Ground-state energy of soft matter in 6 dimensions with the double-Gaussian potential exp(−2r²) − 0.5 exp(−4r²)

Identical classical particles lie in 6 dimensions at mean density 1, with the pair energy v(r) = exp(−2r²) − 0.5 exp(−4r²). They may coincide. Bound e₀, the infimum of the energy per particle e over all periodic configurations, with any cell and any number of particles in it.

Bounds are rounded outwards (lower ones down, upper ones up). Unless stated otherwise, gaps come from the printed bounds, and shares of the gap are rounded so that they add up.

Poisson summation gives, for any smooth and rapidly falling radial h,
e = [ĥ(0) − h(0)]/2 + ½ Σ n (v − h)(r) + ½ Σ m ĥ(k),
where n is the mean number of partners at distance r, m ≥ 0 is the Bragg intensity at |k| > 0 (1 for each reciprocal vector of a lattice), and transforms use exp(−2πik·x). The first term is Cohn and Kumar's bound if h ≤ v and ĥ ≥ 0. Numerically v̂(0) = 3.6335, and v̂ dips to −0.0038 at k = 1.19, so h = v isn't allowed. The E₆* crystal has its first Bragg shell at 1.290, and putting that at the dip would take (1.290/1.19)⁶ = 1.6 particles per site.

The best trial crystal from a wider scan, and four of its rivals, with each pair on a site costing v(0) = 0.5. Both v and e use the unrounded r, and e covers all shells, with the tail bounded.
crystal | per site | first three r (n) on other sites | v(r) | e, at most
E₆* | 2 | 1.42 (108), 1.74 (144), 2.246 (864) | 0.0175, 0.00235, 4.16×10⁻⁵ | 1.3855
E₆ | 2 | 1.449 (144), 2.049 (540), 2.509 (1440) | 0.0149, 0.000226, 3.41×10⁻⁶ | 1.3890
D₆⁺ | 2 | 1.375 (64), 1.587 (120), 2.1 (384) | 0.0226, 0.00645, 0.000148 | 1.3991
E₆* | 3 | 1.52 (162), 1.861 (216), 2.403 (1296) | 0.00982, 0.000979, 9.66×10⁻⁶ | 1.4076
E₆ | 3 | 1.55 (216), 2.192 (810), 2.684 (2160) | 0.00817, 6.72×10⁻⁵, 5.51×10⁻⁷ | 1.4097

A certificate of degree 3. With x = 0.8πr² and y = πk²/0.8, the transform takes x, x², x³ times e⁻ˣ to 3 − y, 12 − 8y + y², 60 − 60y + 15y² − y³ times 0.8^(−3) e⁻ʸ. So
h = (0.499 + 0.133x + 0.07x² − 0.00205x³) e⁻ˣ has
ĥ = 0.8^(−3) (1.615 − 0.57y + 0.03925y² + 0.00205y³) e⁻ʸ.
Interval arithmetic proves h ≤ v and ĥ ≥ 0. It's nearly tight at r = 0 (v = 0.5000, h = 0.4990), r = 1.62 (v = 0.005240, h = 0.005237) and k = 1.15 (ĥ = 5.9×10⁻⁶). With ĥ(0) = 3.1543 it gives e₀ ≥ 1.327.

Higher degrees, verified in the same way, with the best of five widths. Gaps are relative to the correlation energy, 0.4313, by which the upper bound undercuts the 1.8168 of uncorrelated particles. The shells (uncertified) are the first with a weight over 0.001 in the relaxed optimum, the cheapest n, m ≥ 0 that obey Poisson's formula to that degree. No configuration need have them.
degree | x/πr² | r (n) | k (m) | lower bound | gap | seconds (for that width)
3 | 0.8 | 0 (1.78), 1.618 (334) | 1.149 (118) | 1.3294 | 13% | 0.03
7 | 0.8 | 0 (1.41), 1.53 (216), 2.331 (1742) | 1.142 (89.7), 1.734 (696) | 1.3604 | 5.8% | 0.06
15 | 0.8 | 0 (1.34), 1.516 (200), 2.243 (1132) | 1.142 (85.5), 1.689 (483) | 1.3650 | 4.8% | 0.1
27 | 0.8 | 0 (1.34), 1.515 (199), 2.237 (1092) | 1.142 (85.3), 1.686 (468) | 1.3653 | 4.7% | 0.2
41 | 1.2 | 0 (1.34), 1.515 (199), 2.237 (1091) | 1.142 (85.3), 1.686 (467) | 1.3653 | 4.7% | 0.4
So 1.3653 ≤ e₀ ≤ 1.3855.

The gap, from unrounded values, shell by shell in the best trial state:
shell | n or m | share of gap
r = 0 | 1 | under 0.1%
r = 1.42 | 108 | 47.1%
r = 1.74 | 144 | 44.5%
k = 1.15 | 72 | 0.7%
k = 1.626 | 270 | 3.7%
k = 1.991 | 720 | 1.0%
Farther shells supply 3.0%.

The last h also proves e₀ ≥ 1.6153ρ − 0.25 at every density ρ. If no two particles are closer than r₀, h ≤ v is only needed beyond it, and degree 41 gives e ≥ 1.3705 for r₀ = 0.1, e ≥ 1.3841 for r₀ = 0.2 and e ≥ 1.4021 for r₀ = 0.3. So no configuration that keeps all particles 0.3 apart can reach e₀.